Certifying the spin gap of 1,4-dioxin in the Hubbard model

The molecule is C₄H₄O₂, with the SMILES C1=COC=CO1. Its six heavy atoms, numbered in that order, have one π orbital each, and the six bonds are 1–2–3–4–5–6 and 1–6. The Hamiltonian is H = −t Σ hᵢⱼ + Σ εᵢnᵢ + U Σ nᵢ↑nᵢ↓, where hᵢⱼ = Σσ (c†ᵢσ cⱼσ + h.c.) hops along a bond. Here t = 1 and U = 3, so energies are in units of t. The site energy εᵢ is −3.5 on oxygens 3 and 6, and 0 elsewhere.

For eight π electrons in this finite lattice model, E(S) is the lowest energy with total spin S. Which spin lies lowest, and by how much?

Bounds are rounded outwards (lower ones down, upper ones up). Gaps and percentages come from the rounded numbers.

The Hückel levels are −4.137459, −3.907536, −1, −0.362541, 1 and 1.407536, so eight free electrons close a shell below a gap of 1.362541. Atom by atom, the frontier orbitals are (0.46, 0.46, −0.29, 0.46, 0.46, −0.29) at −0.362541 and (0.50, −0.50, 0, 0.50, −0.50, 0) at 1.

S | multiplets | free electrons | E(S) ≤ (numerical eigenvector)
0 | 105 | −18.82 | −10.970
1 | 105 | −17.45 | −10.209
2 | 15 | −15.04 | −9.044

The trial states suggest Δ = E(1) − E(0) ≈ 0.761, but a positive lower bound on Δ needs a lower bound on E(1) above −10.970. We minimize ⟨H⟩ over moments for which ⟨A†B⟩ is a positive semidefinite matrix, and verify the dual solution in interval arithmetic. The sector enters as ⟨A†Z⟩ = 0 for Z = Σnᵢ − 8 and the total Sᶻ − S and S⁺, which annihilate a multiplet's top state. Operators that lead to an impossible sector are set to annihilate the state. Moments are averaged over the four permutations of the atoms that preserve H. Rung 0 draws A and B from 1, cᵢσ, nᵢ, nᵢ↑nᵢ↓, cᵢ↑cᵢ↓ and the spins Sᵢ, and each later rung adds a family, all together with adjoints, spin-rotated images and i ↔ j.

rung | added | moments | seconds | E(0) ≥ | E(1) ≥ | Δ ≥ | Δ ≤
0 | – | 42 and 72 | 0.2 | −12.816 | −11.453 | −0.483 | 2.607
1 | nᵢ↓cᵢ↑ on the 6 atoms | 56 and 100 | 0.2 | −11.123 | −10.514 | 0.456 | 0.914
2 | Sᶻᵢcⱼ↑ + S⁻ᵢcⱼ↓ on the 6 bonds | 98 and 188 | 0.4 | −11.000 | −10.275 | 0.695 | 0.791
3 | Sᶻᵢcₖ↑ + S⁻ᵢcₖ↓ on the 6 pairs i, k two bonds apart | 158 and 330 | 1.0 | −10.986 | −10.252 | 0.718 | 0.777
4 | c†ⱼ↓cᵢ↑cᵢ↓ on the 6 bonds | 231 and 486 | 1.8 | −10.980 | −10.239 | 0.731 | 0.771
5 | c†c and cc on all 15 pairs (the D, Q and G conditions) | 289 and 635 | 3.7 | −10.972 | −10.210 | 0.760 | 0.763

Rung 1 is the first to prove Δ > 0, and the last bracket is 0.39% as wide as the expected gap. For the other spins, a certified diagonalization gives E(2) ≥ −9.045. So the ground state is a singlet, and these bounds put every other spin at least 0.760 higher. Here the sectors are small enough for verified Cholesky factorizations of H − E. With the numerical eigenvectors they give −10.9701 ≤ E(0) ≤ −10.9700 and −10.2096 ≤ E(1) ≤ −10.2095, so 0.7604 ≤ Δ ≤ 0.7606. The differences of each rung's two lower bounds, 0.609, 0.725, 0.734, 0.741 and 0.762 from rung 1 on, are only estimates. At rung 5, a rotation-invariant mixture with only ⟨S²⟩ ≥ 2 has 289 moments and gives E(1) ≥ −10.423, a loss of 0.213. Keeping Sᶻ = 1 but dropping the condition on S⁺ gives −10.210, with no loss at these digits.

Some uncertified moments at rung 5, beside the symmetry-averaged trial states', are:

moment | S = 0, optimum | S = 0, trial | S = 1, optimum | S = 1, trial
⟨Sᶻ₁⟩ | 0.000 | 0.000 | 0.231 | 0.231
⟨Sᶻ₃⟩ | 0.000 | 0.000 | 0.038 | 0.038
⟨h₁₂⟩ | 1.530 | 1.533 | 0.839 | 0.839
⟨h₁₆⟩ | 0.438 | 0.436 | 0.597 | 0.597
electrons per orbital at −1.000000 | 1.835 | 1.833 | 1.729 | 1.729
electrons per orbital at −0.362541 | 1.794 | 1.798 | 1.125 | 1.125
electrons per orbital at 1.000000 | 0.221 | 0.217 | 0.879 | 0.879
electrons per orbital at 1.407536 | 0.163 | 0.165 | 0.278 | 0.278